Stability against breakup of charges (−1, −1, +4, −1, −1) of masses (10, 5, 1, 1, 1)

Five point charges move in continuous three-dimensional space, with H = Σ pᵢ²/2mᵢ + Σᵢ<ⱼ qᵢqⱼ/rᵢⱼ and ħ = 1. Particles 1 to 5 have charges −1, −1, +4, −1, −1 and masses 10, 5, 1, 1, 1. E is the bottom of the spectrum, at zero total momentum, with identical particles symmetric in space. Labels such as 13 name groups of particles. Is there a bound state, and by how much?

All bounds are rounded outwards (lower ones down, upper ones up). Percentages come from the printed numbers and, except the first trial function's, are rounded down.

By the HVZ theorem the continuum starts at the lowest breakup into two fragments. A trial energy proves binding only against lower bounds on those. A fragment with no attraction counts as 0, and a pair with attraction −g/r and ν = 1/mᵢ + 1/mⱼ has −g²/(2ν). Triples are bounded below by a verified local energy (Barta) or by their pairs, and quadruples by a splitting into triples. Upper bounds come from Gaussians or from their own breakups. Rounded outwards:
13: g = 4, ν = 1.1, energy [−7.2728, −7.2727]
23: g = 4, ν = 1.2, energy [−6.6667, −6.6666]
34, 35: g = 4, ν = 2, energy −4
123: [−14.1136, −14.0918], at least 93% below its pair 13
134, 135: [−10.5546, −10.5307], at least 44% below its pair 13
234, 235: [−9.8618, −9.8455], at least 47% below its pair 23
345: [−7.0772, −7.0569], at least 76% below its pair 34
1234, 1235: [−16.2215, −15.8538]
1345: [−12.8210, −12.5699]
2345: [−12.0627, −11.8392]

The breakups, up to symmetry, are:
fragments | their charges | energy
1234 + 5 | +1, −1 | [−16.2215, −15.8538]
123 + 45 | +2, −2 | [−14.1136, −14.0918]
1345 + 2 | +1, −1 | [−12.8210, −12.5699]
2345 + 1 | +1, −1 | [−12.0627, −11.8392]
134 + 25 | +2, −2 | [−10.5546, −10.5307]
234 + 15 | +2, −2 | [−9.8618, −9.8455]
245 + 13 | −3, +3 | [−7.2728, −7.2727]
345 + 12 | +2, −2 | [−7.0772, −7.0569]
145 + 23 | −3, +3 | [−6.6667, −6.6666]
124 + 35 | −3, +3 | −4
1245 + 3 | −4, +4 | 0
The lowest is 1234 + 5. If the lowest breakup has oppositely charged fragments, their 1/r tail binds them. Here every breakup is of that type. So the system is bound whatever a trial function gives.

A first trial function is exp(−Σ aᵢⱼrᵢⱼ²), with a₁₃ = 3.2, a₂₃ = 2.4, a₃₄ = a₃₅ = 0.25 and the rest zero. Its kinetic energy is (3/2)Σaν ≈ (3/2)(3.2 × 1.1 + 2.4 × 1.2 + 2 × 0.25 × 2) ≈ 11.10. Each ⟨1/r⟩ is √(8/(πΩ)), where Ω is the pair's resistance in a network of conductances aᵢⱼ: Ω₁₂ = 0.7292, Ω₁₃ = 0.3125, Ω₁₄ = Ω₁₅ = 4.313, Ω₂₃ = 0.4167, Ω₂₄ = Ω₂₅ = 4.417, Ω₃₄ = Ω₃₅ = 4.000, Ω₄₅ = 8.000. The potential energy is 1.869 − 4 × 2.855 + 2 × 0.7684 − 4 × 2.472 + 2 × 0.7593 − 8 × 0.7979 + 0.5642 ≈ −22.20. The total, about −11.10, is 32% short of −16.2215.

Sums of such Gaussians, symmetrized and with every aᵢⱼ locally optimized as a random search adds terms, under a growing cap on their widths, give in ball arithmetic the upper bounds U. Margins are relative, and rounded down.
Gaussians | U | margin below −16.2215 | below −15.8538 (no proof) | seconds
1 | −14.19 | −12.6% | −10.5% | 0.03
4 | −16.11 | −0.688% | 1.61% | 0.2
12 | −16.53 | 1.90% | 4.26% | 0.8
35 | −16.6384 | 2.57% | 4.94% | 2.3
100 | −16.6574 | 2.68% | 5.06% | 6.8
300 | −16.6599 | 2.70% | 5.08% | 35

U first passes −16.2215 with 12 Gaussians. The system is bound, by at least 0.438. A separate splitting of H into triples gives E ≥ −17.487, so the binding energy is at most 1.64.

In the last trial state (⟨1/r⟩ is rounded so as to raise the energy, and ⟨r⟩ is uncertified):
pairs | qᵢqⱼ | ⟨1/r⟩ | ⟨r⟩ | ⟨r⟩ of the pair alone
12 | +1 | 3.2123 | 0.399 | –
13 | −4 | 4.0863 | 0.355 | 0.413
14, 15 | +1 | 1.3378 | 1.08 | –
23 | −4 | 3.7233 | 0.390 | 0.450
24, 25 | +1 | 1.2931 | 1.11 | –
34, 35 | −4 | 1.4241 | 1.09 | 0.750
45 | +1 | 0.83803 | 1.59 | –